Is there a gap in a qubit chain with the moves 010 ↔ 011 and 110 ↔ 111?

Each site of an infinite chain has the states |0⟩, |1⟩, and H = Σhᵢ, where hᵢ acts on 3 consecutive sites as 2P₁ + P₂ + P₃, with orthogonal projectors on
P₁: |010⟩ − |011⟩
P₂: |110⟩ − 2|111⟩
P₃: |101⟩
Bound Δ, the infimum of the positive spectrum over all finite defects and domain walls between zero-energy states.

All bounds are rounded outwards (lower ones down, upper ones up). The percentage width comes from the printed bounds, as does the percentage after “at least”, which is rounded down.

Up to period 3, the repeating pattern on which no term acts is 0.

Upper bounds. H maps a finite defect in such patterns only to other shapes and positions of it, and any positive level among these is at least Δ. A search of hundreds of defects for low levels gave this example:
- …000 1 000… reaches more than 1000 shapes. Keeping 3, 10, 40, 200, 1000 of them, always adding the narrowest neighbour (widths up to 3, 5, 7, 9, 11), and minimizing ⟨H²⟩/⟨H⟩, which ignores zero modes, gives Δ ≤ 0.351, 0.0465, 0.043960, 0.0439412, 0.0439411.

On 4 sites, h₁+h₂ splits the strings on which it acts into connected classes:
0010 0011: [[1,−1], [−1,1]], eigenvalues 0, 2
0100 0101 0110 0111: [[5,0,−5,0], [0,10,0,−5], [−5,0,6,−2], [0,−5,−2,9]]/5, characteristic polynomial 5x⁴ − 30x³ + 55x² − 30x + 1, eigenvalues 0.0356, 0.904, 2.10, 2.96
1010 1011: [[2,−1], [−1,2]], eigenvalues 1, 3
1100 1101 1110 1111: [[1,0,−2,0], [0,6,0,−2], [−2,0,5,−2], [0,−2,−2,8]]/5, characteristic polynomial 125x⁴ − 500x³ + 625x² − 250x + 4, eigenvalues 0.0167, 0.818, 1.18, 1.98

On 5 sites, h₁+h₂+h₃ has these classes:
00010 00011 (and 1 more with this spectrum): [[1,−1], [−1,1]], eigenvalues 0, 2
00100 00101 00110 00111: [[5,0,−5,0], [0,10,0,−5], [−5,0,6,−2], [0,−5,−2,9]]/5, characteristic polynomial 5x⁴ − 30x³ + 55x² − 30x + 1, eigenvalues 0.0356, 0.904, 2.10, 2.96
01000 01001 01010 01011 01100 01101 01110 01111: [[5,0,0,0,−5,0,0,0], [0,5,0,0,0,−5,0,0], [0,0,15,−5,0,0,−5,0], [0,0,−5,15,0,0,0,−5], [−5,0,0,0,6,0,−2,0], [0,−5,0,0,0,11,0,−2], [0,0,−5,0,−2,0,10,−2], [0,0,0,−5,0,−2,−2,13]]/5, characteristic polynomial 125x⁸ − 2000x⁷ + 13000x⁶ − 44250x⁵ + 84379x⁴ − 88867x³ + 47090x² − 9910x + 348, eigenvalues 0.0433, 0.407, 0.923, 1.93, …
10100 10101 10110 10111: [[10,0,−5,0], [0,15,0,−5], [−5,0,11,−2], [0,−5,−2,14]]/5, characteristic polynomial 5x⁴ − 50x³ + 175x² − 250x + 121, eigenvalues 1.04, 1.90, 3.10, 3.96
11000 11001 11010 11011 11100 11101 11110 11111: [[1,0,0,0,−2,0,0,0], [0,1,0,0,0,−2,0,0], [0,0,11,−5,0,0,−2,0], [0,0,−5,11,0,0,0,−2], [−2,0,0,0,5,0,−2,0], [0,−2,0,0,0,10,0,−2], [0,0,−2,0,−2,0,9,−2], [0,0,0,−2,0,−2,−2,12]]/5, eigenvalues 0.0185, 0.112, 0.846, 1.15, …

Lower bounds. Let εₘ be the least nonzero level of m consecutive terms with open ends. Terms more than 2 apart commute, so their products are ≥ 0, and ‖h‖ ≤ 2. Squaring the block and adding its translates, as Knabe did, then gives Δ ≥ (mεₘ − 2² × 2)/(m − 2), which no length below makes positive. More flexibly, a semidefinite program makes Σᵢⱼhᵢhⱼ/(m − |i − j|) − γΣhᵢ/m + Y⊗1 − 1⊗Y ≥ 0 on the block, where Y acts on the excited states of m − 1 terms, within each class of strings that they connect. Over all translates Y cancels and only distant products are missing, so H² ≥ γH and Δ ≥ γ.
m | largest matrix | εₘ ≥ | in the class of | unknowns in Y | γ | seconds
3 | 8 | 0.0184 | 11000 | 24 | fails (≈ −0.24) | 0.02
4 | 16 | 0.0185 | 110000 | 94 | 0.0384 | 0.06
5 | 32 | 0.0185 | 1100000 | 366 | 0.043871 | 0.2
6 | 64 | 0.0185 | 11000000 | 1422 | 0.0439401 | 1
7 | 128 | 0.0185 | 110000000 | – | not run | 0.04
8 | 256 | 0.0185 | 1100000000 | – | not run | 0.1

What mattered at m = 6. Each version of that inequality is limited by a worst block state (uncertified), whose products at distance 0, 1, … add up to about the best γ, in units of its energy. With Y = 0 it has ≈0, ≈0, ≈0, 32, 58, 10% of its energy on successive terms (averaged over degenerate states), whereas Y forces equal shares.
version | % of its energy in the leading parts of h | products by distance | γ
Y = 0 | P₂: 43, P₁: 36, P₃: 21 | 1.359, −1.415, −0.192, ≈0, ≈0, ≈0 | none
no products beyond distance 2 | P₂: 61, P₃: 22, P₁: 17 | 1.167, −0.710, −0.589 | none
full | P₂: 50, P₁: 33, P₃: 17 | 1.3303, −1.2091, −0.0780, 0.0007, ≈0, ≈0 | 0.0439401

So 0.0439401 ≤ Δ ≤ 0.0439411, a width of 0.0023% of the upper bound. The level ε₈ ≤ 0.0186, with 43, 52, 5, <1, ≈0, ≈0, ≈0, ≈0% of its energy on successive terms, lies at least 57% below Δ: the ends put it inside the bulk gap.